A particle in a floor plan of nine rectangles

· · · A ·
· · B C D
E F G · ·
· H I · ·

The columns are 2, 2, 3, 2 and 4 wide, and the rows, from the top, 2, 1, 1 and 4 high. Bound the lowest eigenvalue λ of the continuum −∇² in the lettered region, with ψ = 0 on its walls. How is the kinetic energy shared between the directions?

Bounds, including the ranges in percent, are rounded outwards (lower ones down, upper ones up). Gaps and those ranges come from the printed bounds.

Enlarging the region lowers λ, so the enclosing 13×8 box gives λ ≥ π²(1/169 + 1/64) ≥ 0.2126. Rounding it into a disc of the same area 40 also lowers it (Faber–Krahn), so λ ≥ 2.4048²π/40 ≥ 0.4542. Along a wall-to-wall chord of length ℓ, the kinetic energy is at least π²/ℓ² per unit probability. Summed over the axis-parallel chords through a point, 1/ℓ² is 1/81 + 1/36 = 13/324 in B; 1/49 + 1/36 = 85/1764 in G; 1/49 + 1/25 = 74/1225 in F; 1/36 + 1/25 = 61/900 in I; 1/25 + 1/25 = 2/25 in H; 1/81 + 1/9 = 10/81 in C; and no less in A, D and E. So λ ≥ 13π²/324 ≥ 0.3960.

The inscribed 5×5 rectangle FGHI gives λ ≤ 2π²/25 ≤ 0.7896. A better trial state mixes the normalized ground states of two rectangles, each extended by zero: u₁ on FGHI (5×5, level 0.7896) and u₂ on BGI (3×6, level 1.371). Where they overlap, (∫uᵢuⱼ, ∫∇uᵢ·∇uⱼ) is (0.696, 0.467) for u₁u₂. These are rounded to the safe side, and ψ = 20u₁ + 3u₂ has ∫ψ² ≥ 492.52 and ∫|∇ψ|² ≤ 384.219, so λ ≤ 0.7802.

Hersch's method gives each shared edge its own number p, and adds p∫ψ² over that edge to the energy on one side and −p∫ψ² on the other, which changes nothing in total. Each rectangle then separates into intervals with these Robin coefficients at their ends (∞ at walls), and λ is at least the lowest rectangle's level. The table gives each interval's two coefficients and its ground state, with rounded constants and coordinates measured within the rectangle, and adds up the exact levels, each rounded down.

rectangle | x ends: ground state | y ends: ground state | level ≥
A | (∞, ∞): sin(πx/2) | (−1.33, ∞): sinh(1.32(2−y)) | 2.467 − 1.733 = 0.734
B | (∞, 1.95): sin(0.903x) | (−1.03, ∞): sinh(0.301(1−y)) | 0.814 − 0.091 = 0.723
C | (−1.95, 3.02): sinh(1.95(2−x) + 0.77) | (∞, 1.33): sin(2.13y) | −3.802 + 4.533 = 0.731
D | (−3.02, ∞): sinh(3.02(4−x)) | (∞, ∞): sin(πy) | −9.121 + 9.869 = 0.748
E | (∞, −3.02): sinh(3.02x) | (∞, ∞): sin(πy) | −9.121 + 9.869 = 0.748
F | (3.02, −0.64): sinh(0.548x + 0.18) | (−0.63, ∞): sin(1.02(1−y)) | −0.301 + 1.031 = 0.730
G | (0.64, ∞): sin(0.757(3−x)) | (−0.42, 1.03): sin(0.384(1−y) + 0.36) | 0.573 + 0.147 = 0.720
H | (∞, −0.23): sin(0.603x) | (∞, 0.63): sin(0.596y) | 0.363 + 0.355 = 0.718
I | (0.23, ∞): sin(0.639(3−x)) | (∞, 0.42): sin(0.555y) | 0.408 + 0.307 = 0.715

Hence λ ≥ 0.715, set by I. Subdividing tightens this. Each row below uses the optimal p on its grid for the lower bound, and Rayleigh–Ritz with piecewise biquadratic functions for the upper one. Graded parts grow as 1:3:5:… from both ends.

parts per side | numbers p | functions | lower | upper | gap/upper | time
1 | 9 | 19 | 0.717 | 0.746 | 3.9% | 7 ms
2 equal | 54 | 109 | 0.724 | 0.737 | 1.8% | 10 ms
4 equal | 252 | 505 | 0.7287 | 0.7345 | 0.79% | 30 ms
8 equal | 1080 | 2161 | 0.7313 | 0.7339 | 0.35% | 90 ms
8 graded | 1080 | 2161 | 0.7324 | 0.7337 | 0.18% | 0.1 s
16 graded | 4464 | 8929 | 0.73323 | 0.73357 | 0.046% | 0.3 s

The certificate's 0.715 closes 93% of the gap between Faber–Krahn's 0.4542 and the upper bound 0.73357.

Let T be the ground state's kinetic energy along the x axis. Multiplying that term by t is the same as dividing lengths along the axis by √t, and the new level is at most 0.73357 + (t − 1)T.

t | lower | upper | hence
0.25 | 0.229 | 0.418 | T ≤ 0.673
0.64 | 0.58476 | 0.58528 | T ≤ 0.414
0.81 | 0.65516 | 0.65571 | T ≤ 0.413
1.21 | 0.81838 | 0.81897 | T ≥ 0.403
1.44 | 0.91127 | 0.91189 | T ≥ 0.403
4 | 1.9269 | 1.9279 | T ≥ 0.397

With 0.73323 ≤ λ ≤ 0.73357, T is 54% to 57% of λ along x (the best trial state has 55.6%).